Bounds from concavity in the Hubbard model on a chain with triangles and four sites per cell at n = 1

Spin-½ electrons move on an infinite one-dimensional lattice with sites A, B, C and D in each cell. Each cell's bonds, with the far end's cell offset in brackets, are of five types:
  α: A–B
  β: A–C, A–D
  γ: C–D
  δ: C–C(1), D–D(1)
  ζ: D–C(1)
Coordination numbers are 3 for A, 1 for B, and 5 for C and D.

  H = −Σ_bonds t T_ij + Σ_sites U d_i,

with T_ij = Σ_σ (c†_iσ c_jσ + h.c.), n_i = n_i↑ + n_i↓ and d_i = n_i↑ n_i↓. Here t = 1 and U = 10. There is n = 1 electron per site, and e is the ground-state energy per site. What do energy bounds at other values of U prove about w = ⟨∂H/∂U⟩ per site, in any ground state at U = 10?

Bounds on e and w are rounded outwards (lower ones down, upper ones up). Gaps come from the printed numbers.

Here w = 0.25⟨d_i on A⟩ + 0.25⟨d_i on B⟩ + 0.5⟨d_i on C and D⟩, averaged over equivalent terms. The ground state at U = 10 is a trial state at any other U, so e(U) ≤ e(10) + (U − 10)w. A lower bound at a larger U therefore limits w from below, and one at a smaller U from above.

Lower bounds come from Anderson's argument. In a symmetry-averaged state equivalent terms have equal means, so one cell of H − μ Σ n_i has the same mean as any cluster operator h with the same total coefficient for each type of term. That mean is at least the lowest level of h over all particle numbers, or the sum of these if several clusters share h. The equivalent sites are C ~ D. The coefficients are optimized on the sites A0 C0 D0 C1 (I) and A0 B0 C0 D0 (II), and then on C0 D0 A1 B1 C1 D1 C2 D2, there with T_ij and S_i·S_j allowed on further pairs (S_i the spin at i), in 10 s a point. Sites are named by position, so B1 is site B of cell 1. Upper bounds are from matrix-product states of bond dimension up to 56. The gap between the two is given relative to the energy that the upper bound gains over uncorrelated sites, filled at random so as to minimize just the on-site terms. These have energy 0.

At U = 10, with sites numbered from 1 as listed, the coefficients on four sites, at μ = 6.01, round to
  h on I = −0.89 T_12 − 0.25 T_13 − 0.97 T_23 − 2 T_24 − T_34 + 2.03 d_1 + 9.59 d_2 − 0.01 d_3 + 10.42 d_4 − 1.56 n_1 − 5.37 n_2 − 0.27 n_3 − 6.32 n_4.
  h on II = −T_12 − 0.86(T_13 + T_14)/2 − 0.03 T_34 + 7.97 d_1 + 10 d_2 − 4.45 n_1 − 6.01 n_2 − 0.06(n_3 + n_4)/2.
With 0, 1, 2, … electrons the lowest levels are about 0.00, −8.20, −13.90, −15.491, −15.496, −15.497, −15.05, −11.24, −5.01 on I; 0.00, −6.51, −10.97, −11.106, −11.111, −11.111, −11.111, −7.88, −3.07 on II. The proved minima give e ≥ [−15.4972 − 11.1110 + 6.01 × 4]/4 ≥ −0.643. A separate certificate, not shown, has less rounded coefficients, and its own minima over all particle numbers give −0.641.

At U = 20, the coefficients on four sites, at μ = 11.14, round to
  h on I = −0.81 T_12 − 0.1 T_13 − 0.93 T_23 − 2 T_24 − T_34 + 1.9 d_1 + 17.58 d_2 + 21.93 d_4 − 1.69 n_1 − 9.63 n_2 − 0.08 n_3 − 12.38 n_4.
  h on II = −T_12 − 1.09(T_13 + T_14)/2 − 0.07 T_34 + 18.1 d_1 + 20 d_2 + 0.49(d_3 + d_4)/2 − 9.45 n_1 − 11.14 n_2 − 0.19(n_3 + n_4)/2.
The levels are about 0.00, −13.57, −23.14, −24.850, −24.858, −24.849, −24.62, −17.08, −6.15 on I; 0.00, −11.61, −20.86, −21.105, −21.119, −20.98, −20.76, −12.76, −2.97 on II. The proved minima give e ≥ [−24.8580 − 21.1190 + 11.14 × 4]/4 ≥ −0.355. A separate certificate with less rounded coefficients gives −0.352.

The table's other lower bounds, including all those on 8 sites, come from separate certificates that are not shown. Unless stated otherwise, what follows uses the better lower bound in each row.
U | lower bound, 4 sites | lower bound, 8 sites | upper bound | gap
0 | −1.908 | −1.586 | – | –
2.5 | −1.380 | −1.065 | – | –
5 | −1.022 | −0.727 | −0.605 | 20%
7.5 | −0.793 | −0.523 | – | –
10 | −0.641 | −0.401 | −0.344 | 17%
15 | −0.457 | −0.269 | – | –
20 | −0.352 | −0.201 | −0.180 | 12%
30 | −0.238 | −0.133 | – | –
40 | −0.180 | −0.100 | – | –

The chords from U = 10 are:
  to 0: w ≤ (−0.344 + 1.586)/10 ≤ 0.125
  to 2.5: w ≤ (−0.344 + 1.065)/7.5 ≤ 0.097
  to 5: w ≤ (−0.344 + 0.727)/5 ≤ 0.077
  to 7.5: w ≤ (−0.344 + 0.523)/2.5 ≤ 0.072
  to 15: w ≥ (−0.269 + 0.344)/5 ≥ 0.015
  to 20: w ≥ (−0.201 + 0.344)/10 ≥ 0.014
  to 30: w ≥ (−0.133 + 0.344)/20 ≥ 0.010
  to 40: w ≥ (−0.100 + 0.344)/30 ≥ 0.008
So 0.015 ≤ w ≤ 0.072, from U = 15 and 7.5. The trial state has 0.030 (uncertified). With four sites the range is 0.005 to 0.136.

At U = 5 the best chords go to 10 and 2.5: w ≥ (−0.401 + 0.605)/5 ≥ 0.040 and w ≤ (−0.605 + 1.065)/2.5 ≤ 0.184, against 0.091 in the trial state.
At U = 20 the best chords go to 30 and 15: w ≥ (−0.133 + 0.180)/10 ≥ 0.004 and w ≤ (−0.180 + 0.269)/5 ≤ 0.018, against 0.009 in the trial state.
Thus w falls by at least 0.022 from U = 5 to 20. Concavity also fills in the table: e(12.5) is at least the average of −0.401 and −0.269, so at least −0.335, and at most −0.344 + 2.5 × (0.072) ≤ −0.164.